10 repelling beads joined by 9 springs into a star with arms of 3, 3 and 3 springs

Classical beads a to j move in three dimensions. Each of the springs ab, bc, cd, de, dh, ef, fg, hi, ij has the energy r²/2, and each of the 45 pairs of beads adds 1/r, r being their distance. Springs can cross. Enclose the lowest energy E₀.

Bounds are rounded outwards (lower ones down, upper ones up), the best c down, and energies in other dimensions up. Gaps come from the printed bounds.

For any w > 0, 1/r ≥ m(w) − wr²/2 with m = (3/2)w^(1/3), and equality at w = 1/r³. Giving each pair a weight w leaves Σ m(w) plus a quadratic form in the positions, with the matrix Ω = L − L(w), where L is the springs' graph Laplacian and L(w) that of the weights. So Ω ⪰ 0 proves E₀ ≥ Σ m(w).

Equal weights. The degrees are 1, 2, 2, 3, 2, 2, 1, 2, 2, 1, and det(λ − L) = λ(λ³ − 5λ² + 6λ − 1)²(λ³ − 8λ² + 18λ − 10). Its lowest nonzero root, 0.19806, must cover the eigenvalue 10w of L(w), so w = 0.0198 (rounded down) and E₀ ≥ 18.26.

Paths. There are 9, 9, 9, 9, 6, 3 pairs at graph distances D = 1, 2, 3, 4, 5, 6. Try w = c/D³. By Cauchy–Schwarz a pair's r² is at most D times the sum of r² along a shortest path, so it loads each spring there by c/D², shared equally among such paths. The loads, divided by c, are
cd de dh: 1 + 3/4 + 5/9 + 6/16 + 4/25 + 2/36 = 2.8961
bc ef hi: 1 + 2/4 + 3/9 + 4/16 + 4/25 + 2/36 = 2.2989
ab fg ij: 1 + 1/4 + 1/9 + 2/16 + 2/25 + 2/36 = 1.6217
Loads up to 1 keep Ω ⪰ 0, so c ≈ 0.3453. The unrounded c gives m ≈ 1.0523, 0.5262, 0.3508, 0.2631, 0.2105, 0.1754 and E₀ ≥ 21.52. Testing Ω directly allows c = 0.4411, for 23.35.

Free weights. E is convex in the Gram matrix of the beads, so its minimum in 9 dimensions is easy to find, and its unrounded distances give the best w, here rounded down.
pairs | D | r | w | m
ab fg ij | 1 | 1.150 | 0.656 | 1.3033
bc ef hi | 1 | 1.333 | 0.421 | 1.1242
cd de dh | 1 | 1.487 | 0.303 | 1.0075
ac eg hj | 2 | 2.484 | 0.0652 | 0.6037
bd df di | 2 | 2.821 | 0.0445 | 0.5316
ce ch eh | 2 | 2.576 | 0.0584 | 0.5820
ad dg dj | 3 | 3.971 | 0.0159 | 0.3772
be bh cf ci ei fh | 3 | 3.790 | 0.0183 | 0.3953
ae ah cg cj ej gh | 4 | 4.888 | 0.00856 | 0.3068
bf bi fi | 4 | 4.886 | 0.00857 | 0.3070
af ai bg bj fj gi | 5 | 5.910 | 0.00484 | 0.2537
ag aj gj | 6 | 6.878 | 0.00307 | 0.2180
Ω has the diagonal 0.23, 0.815, 1.04, 1.91, 1.04, 0.815, 0.23, 1.04, 0.815, 0.23, and exact elimination finds only the positive pivots 0.230, 0.300, 0.250, 0.493, 0.573, 0.383, 0.001, 0.160, 0.01. So E₀ ≥ 23.898. Weights of 14 digits (0.01 s) give 23.912528, and with the best of 150 descents in 3D,
23.912528 ≤ E₀ ≤ 23.912529.

Relative to the upper bound, the gap is 24% with equal weights, 10% with paths, 2.4% with the best c and under 0.0001% with free weights. The relaxed optimum spans 2 dimensions (numerically), with Σx² = 38.9, 38.9 along its principal axes. In a ground state the form ½ Σ Ω_ij x_i·x_j of the 14-digit weights can't exceed their gap, 1×10⁻⁶. Past its lowest 3, the eigenvalues of that Ω exceed 0.16, so the squared distances from a plane sum to at most 2×10⁻⁵. In 1D the best found is 29.371.